Building the Kantorovich potential of five electrons on 10 sites of a square lattice

A finite lattice model has five electrons, at most one per site. The sites are A (1,0), B (2,0), C (0,1), D (1,1), E (0,2), F (1,2), G (2,2), H (3,2), J (1,3), K (2,3):

    A B
  C D
  E F G H
    J K

The softened Coulomb pair energy 500/√(r² + 4) is rounded to w = 224, 204, 177, 167, 144, 139, 134 at squared distances r² = 1, 2, 4, 5, 8, 9, 10. The mean occupations are ρ = A 0.6, B 0.4, C 0.8, D 0.55, E 0.75, F 0.5, G 0.35, H 0.25, J 0.45, K 0.35. A plan is a mixture of configurations (lists of occupied sites) with these means, and V is the least mean repulsion of any plan. No quantum state with these occupations has less.

The pair energies are
    B   C   D   E   F   G   H   J   K
A 224 204 224 167 177 167 144 139 134
B     167 204 144 167 177 167 134 139
C         224 224 204 167 134 167 144
D             204 224 204 167 177 167
E                 224 177 139 204 167
F                     224 177 224 204
G                         224 204 224
H                             167 204
J                                 224

Given any potential u on the sites, call a configuration's repulsion minus its sum of u its net energy. If c is the lowest of the 252 net energies, averaging gives V ≥ c + Σ u_i ρ_i. Start from the Fermi–Amaldi potential, 4/5 of Σ_{j≠i} w_ij ρ_j, rounded: u = A 635, B 627, C 640, D 729, E 647, F 738, G 710, H 616, J 660, K 640. The lowest is BCFHJ, with c = 1708 − 627 − 640 − 738 − 616 − 660 = −1573, so V ≥ −1573 + 3322.5 = 1749.5.

If every lowest configuration has at most k electrons in a set S, but ρ(S) > k, raising u on S by δ gains δ(ρ(S) − k), until a fuller configuration ties. Each step scans many sets for an S with a large gain. It lists the configurations that are lowest, then one that ties with them soonest and its present net energy. A site written twice counts double, and is raised by 2δ.
1. S = CDEFG has ρ = 2.95 but gets 2 from BCFHJ. BDEGK has 3 there, at 1807 − 627 − 729 − 647 − 710 − 640 = −1546, so δ = 27. Now u = (635, 627, 667, 756, 674, 765, 737, 616, 660, 640), c = −1627, V ≥ 1775.15.
2. S = ACE has ρ = 2.15 but gets 1 from BCFHJ, BDEGK. BCEGK has 2 there, at 1730 − 627 − 667 − 674 − 737 − 640 = −1615, so δ = 12. Now u = (647, 627, 679, 756, 686, 765, 737, 616, 660, 640), c = −1639, V ≥ 1788.95.
3. S = ACDEF has ρ = 3.2 but gets 2 from BCEGK, BCFHJ, BDEGK. ADEHJ has 3 there, at 1732 − 647 − 756 − 686 − 616 − 660 = −1633, so δ = 6. Now u = (653, 627, 685, 762, 692, 771, 737, 616, 660, 640), c = −1651, V ≥ 1796.15.
4. S = ABCDE has ρ = 3.1 but gets at most 3 from ADEHJ, BCEGK, BCFHJ, BDEFH, BDEGK. BCDEK has 4 there, at 1784 − 627 − 685 − 762 − 692 − 640 = −1622, so δ = 29. Now u = (682, 656, 714, 791, 721, 771, 737, 616, 660, 640), c = −1738, V ≥ 1799.05.
5. S = ACFJK has ρ = 2.7 but gets at most 2 from ADEHJ, BCDEK, BCEGK, BDEFH, BDEGK. BCDFK has 3 there, at 1844 − 656 − 714 − 791 − 771 − 640 = −1728, so δ = 10. Now u = (692, 656, 724, 791, 721, 781, 737, 616, 670, 650), c = −1758, V ≥ 1806.05.
6. S = ACEFGJ has ρ = 3.45 but gets at most 3 from ADEHJ, BCDEK, BCDFK, BCEGK. ACEGK has 4 there, at 1775 − 692 − 724 − 721 − 737 − 650 = −1749, so δ = 9. Now u = (701, 656, 733, 791, 730, 790, 746, 616, 679, 650), c = −1785, V ≥ 1810.1.
7. S = CDEFJK has ρ = 3.4 but gets 3 from ACEGK, ADEHJ, BCEGK. BCDEK has 4 there, at 1784 − 656 − 733 − 791 − 730 − 650 = −1776, so δ = 9. Now u = (701, 656, 742, 800, 739, 799, 746, 616, 688, 659), c = −1812, V ≥ 1813.7.
8. S = CDEFGJ has ρ = 3.4 but gets 3 from ACEGK, ADEHJ, BCDEK, BCDFK, BCEGK. ADEGJ has 4 there, at 1867 − 701 − 800 − 739 − 746 − 688 = −1807, so δ = 5. Now u = (701, 656, 747, 805, 744, 804, 751, 616, 693, 659), c = −1827, V ≥ 1815.7.
9. S = ACDEF has ρ = 3.2 but gets at most 3 from ACEGK, ADEGJ, ADEHJ, BCDEK, BCDFK, BCDGJ, BCEFG, BCEGK. ADEFH has 4 there, at 1847 − 701 − 805 − 744 − 804 − 616 = −1823, so δ = 4. Now u = (705, 656, 751, 809, 748, 808, 751, 616, 693, 659), c = −1839, V ≥ 1816.5.
10. S = CJ has ρ = 1.25 but gets at most 1 from ACEGK, ADEFH, ADEGJ, ADEHJ, BCDEK, BCDFK, BCEFG. ACFHJ has 2 there, at 1737 − 705 − 751 − 808 − 616 − 693 = −1836, so δ = 3. Now u = (705, 656, 754, 809, 748, 808, 751, 616, 696, 659), c = −1842, V ≥ 1817.25.
11. S = ACDEF has ρ = 3.2 but gets 3 from ACEGK, ACFHJ, ADEGJ, ADEHJ, BCDEK, BCDFK, BCEFG. ADEFH has 4 there, at 1847 − 705 − 809 − 748 − 808 − 616 = −1839, so δ = 3. Now u = (708, 656, 757, 812, 751, 811, 751, 616, 696, 659), c = −1851, V ≥ 1817.85.
12. S = CDEFJ has ρ = 3.05 but gets at most 3 from ACEGK, ACFHJ, ADEFH, ADEGJ, ADEHJ, BCDEK, BCDFK, BCEFG. BCDFJ has 4 there, at 1892 − 656 − 757 − 812 − 811 − 696 = −1840, so δ = 11. Now u = (708, 656, 768, 823, 762, 822, 751, 616, 707, 659), c = −1884, V ≥ 1818.4.
13. S = ACGK has ρ = 2.1 but gets at most 2 from ACFHJ, ADEFH, ADEGJ, ADEHJ, BCDEK, BCDFJ, BCDFK, BCEFG. ACDGJ has 3 there, at 1877 − 708 − 768 − 823 − 751 − 707 = −1880, so δ = 4. Now u = (712, 656, 772, 823, 762, 822, 755, 616, 707, 663), c = −1892, V ≥ 1818.8.
14. S = ACDEF has ρ = 3.2 but gets 3 from ACDGJ, ACFHJ, ADEGJ, BCDEK, BCDFK, BCEFG. ACEFH has 4 there, at 1794 − 712 − 772 − 762 − 822 − 616 = −1890, so δ = 2. Now u = (714, 656, 774, 825, 764, 824, 755, 616, 707, 663), c = −1898, V ≥ 1819.2.
15. S = CDEFJ has ρ = 3.05 but gets 3 from ACDGJ, ACEFH, ACFHJ, ADEFK, ADEGJ, BCDEK, BCDFK, BCEFG. BCDFJ has 4 there, at 1892 − 656 − 774 − 825 − 824 − 707 = −1894, so δ = 4. Now u = (714, 656, 778, 829, 768, 828, 755, 616, 711, 663), c = −1910, V ≥ 1819.4.
16. S = ACCEEFGJJKK has ρ = 6.15 but gets at most 6 from ACDGJ, ACEFH, ACFHJ, ADEFK, ADEGJ, BCDEK, BCDFJ, BCDFK, BCEFG. ACFGJ has 7 there, at 1877 − 714 − 778 − 828 − 755 − 711 = −1909, so δ = 1. Now u = (715, 656, 780, 829, 770, 829, 756, 616, 713, 665), c = −1916, V ≥ 1819.55.
17. S = CDEFJ has ρ = 3.05 but gets 3 from ACDGJ, ACEFH, ACFGJ, ACFHJ, ADEFK, ADEGJ, BCDEK, BCEFG, BCEFK. BCDFJ has 4 there, at 1892 − 656 − 780 − 829 − 829 − 713 = −1915, so δ = 1. Now u = (715, 656, 781, 830, 771, 830, 756, 616, 714, 665), c = −1919, V ≥ 1819.6.

The lowest configurations can now be mixed into ρ, and such a plan attains the bound:
probability | configuration | repulsion | sum of u
0.2 | ACEFH | 204 + 167 + 177 + 144 + 224 + 204 + 134 + 224 + 139 + 177 = 1794 | 3713
0.2 | ADEGJ | 224 + 167 + 167 + 139 + 204 + 204 + 177 + 177 + 204 + 204 = 1867 | 3786
0.2 | BCEFK | 167 + 144 + 167 + 139 + 224 + 204 + 144 + 224 + 167 + 204 = 1784 | 3703
0.15 | ACDGJ | 204 + 224 + 167 + 139 + 224 + 167 + 167 + 204 + 177 + 204 = 1877 | 3796
0.15 | BCDEK | 167 + 204 + 144 + 139 + 224 + 224 + 144 + 204 + 167 + 167 = 1784 | 3703
0.05 | ACFHJ | 204 + 177 + 144 + 139 + 204 + 134 + 167 + 177 + 224 + 167 = 1737 | 3656
0.05 | BCDFJ | 167 + 204 + 167 + 134 + 224 + 204 + 167 + 224 + 177 + 224 = 1892 | 3811
Hence V = 0.2·1794 + 0.2·1867 + 0.2·1784 + 0.15·1877 + 0.15·1784 + 0.05·1737 + 0.05·1892 = 1819.6, which is 256.79 below the mean field, Σ_{i<j} w_ij ρ_i ρ_j ≈ 2076.39. Relative to that 256.79, the gap was 27% initially, 8.0% after step 4, 1.2% after step 9, 0.31% after step 13 and 0.019% after step 16.

Other starting points would have given:
trial potential | u, rounded | lowest | V ≥ | gap
zero | 0, 0, 0, 0, 0, 0, 0, 0, 0, 0 | ABEHJ, ABEHK, BCEHK | 1629 | 74%
the Hartree potential Σ_{j≠i} w_ij ρ_j | 794, 784, 800, 911, 808, 922, 888, 770, 825, 801 | BDFHJ | 1748.95 | 28%
the potential of ρ less the one unit of charge nearest the site (its own first) | 704, 650, 755, 811, 752, 810, 742, 611, 701, 655 | ADEHJ | 1811.6 | 3.1%